Lehmann's bounds on two ¹Σ⁺ levels of LiHeH⁴⁺ (line, R = 0.8 bohr)

Two electrons move in the continuum around fixed nuclei: Li, He and H lie on a line in that order, with spacing R, where R = 0.8. In atomic units Ĥ = h₁ + h₂ + 1/r₁₂, with h = −∇²/2 − 3/r_Li − 2/r_He − 1/r_H. Energies omit the nuclear repulsion, 2/0.8 + 6/0.8 + 3/1.6 = 11.875. The point group is C∞v, of whose rotations about the z axis only multiples of 45° are used to sort the states. In the sector ¹Σ⁺ (totally symmetric), the levels are E₀ ≤ E₁ ≤ …, with each multiplet counted once. Enclose the lowest few together.

Energy bounds are rounded outwards (lower ones and ρ down, upper ones up), and certified gaps are rounded up. The height above E₀ and its percentage come from the printed bounds.

The states of h below −0.86 are counted by the eigenvalues above 1 of its Birman–Schwinger kernel. Expanding that in 1950 Sturmians, with a bound on the rest, shows that eigenvalue number 31 is at most 0.966, so there are only 30: 10×σ + 6×π + 3×δ + φ. Gaussian orbitals |i⟩ approximate those, and 3×σ + 2×π more allow for correlation. Bounds on their residuals prove h ≥ Σ eᵢ|i⟩⟨i| − 0.86(1 − P), where P projects on all 37. These are the main ones used below, with their radius about the centre of charge, their mean inverse distance from each kind of centre (which shows where they sit) and their e:

orbital | √⟨r²⟩ | ⟨1/r_Li⟩ | ⟨1/r_He⟩ | ⟨1/r_H⟩ | e
1σ | 0.657 | 2.71 | 1.72 | 0.77 | −7.966
2σ | 0.877 | 1.56 | 1.93 | 1.28 | −5.213
3σ | 1.62 | 0.82 | 0.97 | 0.87 | −2.941
4σ | 1.7 | 0.90 | 0.78 | 0.96 | −2.458
5σ | 2.1 | 0.67 | 0.68 | 0.56 | −2.056
6σ | 3.2 | 0.43 | 0.48 | 0.42 | −1.482

Without repulsion a configuration has its bare energy, the sum of its e. A state with an electron outside P is only known to lie above −7.966 − 0.86 = −8.826, a ceiling on every bound from these orbitals. Bazley's projection restores part of the repulsion: by Cauchy–Schwarz, 1/r₁₂ is at least the operator that is (Q r₁₂ Q)⁻¹ on a set Q of configurations and 0 elsewhere, so that replacement lowers every level.

Alone in Q, a configuration is lifted by 1/⟨r₁₂⟩, which is less than its true ⟨1/r₁₂⟩, while the others stay at their bare energies. The lowest few are:

sector | configuration | bare | ⟨r₁₂⟩ | bare + 1/⟨r₁₂⟩ | ⟨1/r₁₂⟩
¹Σ⁺ | (1σ)² | −7.966 − 7.966 = −15.932 | 0.7514 | −14.60 | 1.78
¹Σ⁺ | 1σ 2σ | −7.966 − 5.213 = −13.179 | 0.8891 | −12.05 | 1.59
¹Σ⁺ | 1σ 3σ | −7.966 − 2.941 = −10.907 | 1.600 | −10.28 | 0.887
¹Σ⁺ | (2σ)² | −5.213 − 5.213 = −10.426 | 1.087 | −9.51 | 1.29
¹Σ⁺ | 1σ 4σ | −7.966 − 2.458 = −10.424 | 1.717 | −9.84 | 0.814
¹Σ⁺ | 1σ 5σ | −7.966 − 2.056 = −10.022 | 1.996 | −9.52 | 0.649
¹Σ⁺ | 1σ 6σ | −7.966 − 1.482 = −9.448 | 3.071 | −9.12 | 0.448

That projection supplies a ρ ≤ Eₙ. Take the lowest n Ritz functions ψ of K correlated Gaussians, with upper bounds λ and residuals r = (Ĥ − λ)ψ. If their matrix of (Ĥ − x)(Ĥ − ρ) has k negative eigenvalues, then at least k levels lie between x and ρ, so Eₙ₋ₖ > x. That is Lehmann's bound. Even with half its kinetic energy, h is certified to stay above −12.8. So with T the electrons' kinetic energy and any s > 0, Ĥ + c ≥ (T + s)/2 for c = 25.6 + s/2. Dividing the product by Ĥ + c gives a weighted bound, in which (ρ + c)μ takes the place of ‖r‖² when x is near λ, for a certified μ ≥ 2⟨r|(T + s)⁻¹|r⟩. For comparison, "one by one" estimates the gap from applying that to single functions from the top down, each taking as its ρ the better of the result for the level above and Bazley's bound on it.

¹Σ⁺ has 13·14/2 (σ⊗σ) + 8·9/2 (π⊗π) + 3·4/2 (δ⊗δ) + 1·2/2 (φ⊗φ) = 134 configurations. With Q made from the lowest orbitals:

orbitals | size of Q | E₀ ≥ | E₁ ≥ | E₂ ≥
1 | 1 | −14.602 | −13.179 | −10.907
2 | 3 | −14.556 | −12.010 | −10.907
4 | 4 | −14.547 | −12.010 | −10.907
5 | 7 | −14.522 | −11.996 | −10.424
7 | 16 | −14.506 | −11.945 | −10.224
13 | 22 | −14.501 | −11.941 | −10.223
18 | 47 | −14.491 | −11.930 | −10.199
30 | 83 | −14.486 | −11.925 | −10.190
33 | 101 | −14.465 | −11.870 | −10.185
37 | 134 | −14.385 | −11.829 | −10.131

Take n = 2, ρ = −10.131, s = 5 and c = 28.1. In brackets is each Ritz value's gap to its weighted lower bound, with both rounded outwards:

K | λ₀ | λ₁ | seconds
8 | −14.170 (0.936) | −11.552 (2.658) | 0.4
16 | −14.247 (0.279) | −11.659 (1.108) | 0.8
32 | −14.269 (0.058) | −11.701 (0.247) | 1.8
64 | −14.2741 (0.0084) | −11.709 (0.040) | 4.7
128 | −14.27476 (0.00090) | −11.7111 (0.0038) | 15
256 | −14.274834 (0.000077) | −11.71123 (0.00038) | 44

At K = 256, the certified gaps compare with the estimates from the matrix's diagonal alone:

level | ‖r‖²/(ρ − λ) | unweighted gap | μ(ρ + c)/(ρ − λ) | weighted gap | one by one
E₀ | 0.811/4.143834 ≈ 0.20 | 0.20 | 1.76×10⁻⁵·17.969/4.143834 ≈ 7.6×10⁻⁵ | 0.000077 | 0.00011
E₁ | 0.704/1.58023 ≈ 0.45 | 0.45 | 3.19×10⁻⁵·17.969/1.58023 ≈ 0.00036 | 0.00038 | 0.00036

level | leading configurations (uncertified) | best enclosure | height above E₀
E₀ | (1σ)² 97% | [−14.274911, −14.274834] | —
E₁ | 1σ 2σ 94% | [−11.71161, −11.71123] | [2.563224, 2.563681] (±0.0089%)